Particular solutions in a convex pentagon

The vertices are A(5, 0), B(10, 1), C(9, 3), D(1, 2) and E(0, 1), anticlockwise. Enclose the lowest eigenvalues of the continuum −∇² with hard walls.

Bounds are rounded outwards (lower ones down, upper ones up), and the relative error ε is rounded up.

In polar coordinates about a corner, with θ = 0 on the next side and continuous across the polygon, write [ν] = J_ν(1.41r) sin νθ. If ν is a multiple of 180°/angle, this vanishes on both adjacent sides. The sum u of the terms below solves −∇²u = 1.41²u exactly, and is fitted to be small on the walls. Every fit starts from an accurate finite-element estimate of the level.

corner | angle | terms | r, θ at (6, 1.5) | value there
A | 157.38° | 1.04[1.144] + 0.14[2.287] + 0.26[3.431] + 0.03[4.575] + 0.28[5.719] | 1.803, 45.0° | 0.484
B | 74.74° | 0.61[2.408] − 0.07[4.816] | 4.031, 56.3° | 0.020
C | 109.44° | 0.55[1.645] + 0.3[3.289] + 1.02[4.934] | 3.354, 19.4° | 0.346
D | 142.13° | 0.24[1.266] − 0.2[2.533] − 0.19[3.799] − 0.54[5.066] | 5.025, 129.3° | 0.122
E | 56.31° | −0.13[3.197] | 6.021, 16.1° | 0.029

side | u at its midpoint, corner by corner | proved bound on its size along the side
AB | −0.018 + 0.016 − 0.007 = −0.009 | 0.023
BC | 0.0584 − 0.0515 + 0.0042 = 0.0111 | 0.018
CD | 0.1386 − 0.1564 + 0.0247 = 0.0069 | 0.018
DE | 0.0521 − 0.0569 − 0.0030 = −0.0078 | 0.012
EA | 0.0364 − 0.1767 + 0.1436 = 0.0033 | 0.017

On the disc of radius 1.1 about (6, 1.5), the angular mean of u is 1.001 J₀(1.41r), whose square integrates to 1.001²π×1.1²(J₀² + J₁²), with J₀ = 0.483 and J₁ = 0.565 at the rim. So ‖u‖ ≥ 1.45. Then ε = (wall maximum)√area/‖u‖ ≤ 0.023√18.5/1.45 ≤ 0.069, and Moler–Payne puts a level between 1.41²/(1 ± ε), in [1.85, 2.14]. It is λ₁, since finite elements prove λ₂ ≥ 2.67. Longer sums, with the wavenumber refitted, give:

terms | relative error ε | lower | upper | time
16 | 0.060 | 1.87 | 2.12 | 0.3 s
24 | 0.0039 | 1.987 | 2.004 | 0.4 s
32 | 0.00054 | 1.9944 | 1.9967 | 0.4 s
40 | 6.9×10⁻⁵ | 1.99539 | 1.99568 | 0.5 s
48 | 7.2×10⁻⁶ | 1.995520 | 1.995550 | 0.6 s

With one corner left out and all 32 terms placed at the others, ε is 0.066 without A (ν = 1.144), 0.0090 without C (ν = 1.645), 0.0016 without D (ν = 1.266), 0.0011 without B (ν = 2.408) and 0.00025 without E (ν = 3.197).

Higher levels are enclosed in the same way, and numbered by finite-element bounds on their neighbours.

level | the one before ≤ | the next ≥ | ε, 48 terms | enclosure
2 | 2.00 | 3.56 | 9.4×10⁻⁶ | 2.700627 to 2.700679
3 | 2.71 | 4.56 | 2.5×10⁻⁵ | 3.60920 to 3.60939
4 | 3.61 | 5.75 | 0.00019 | 4.6453 to 4.6472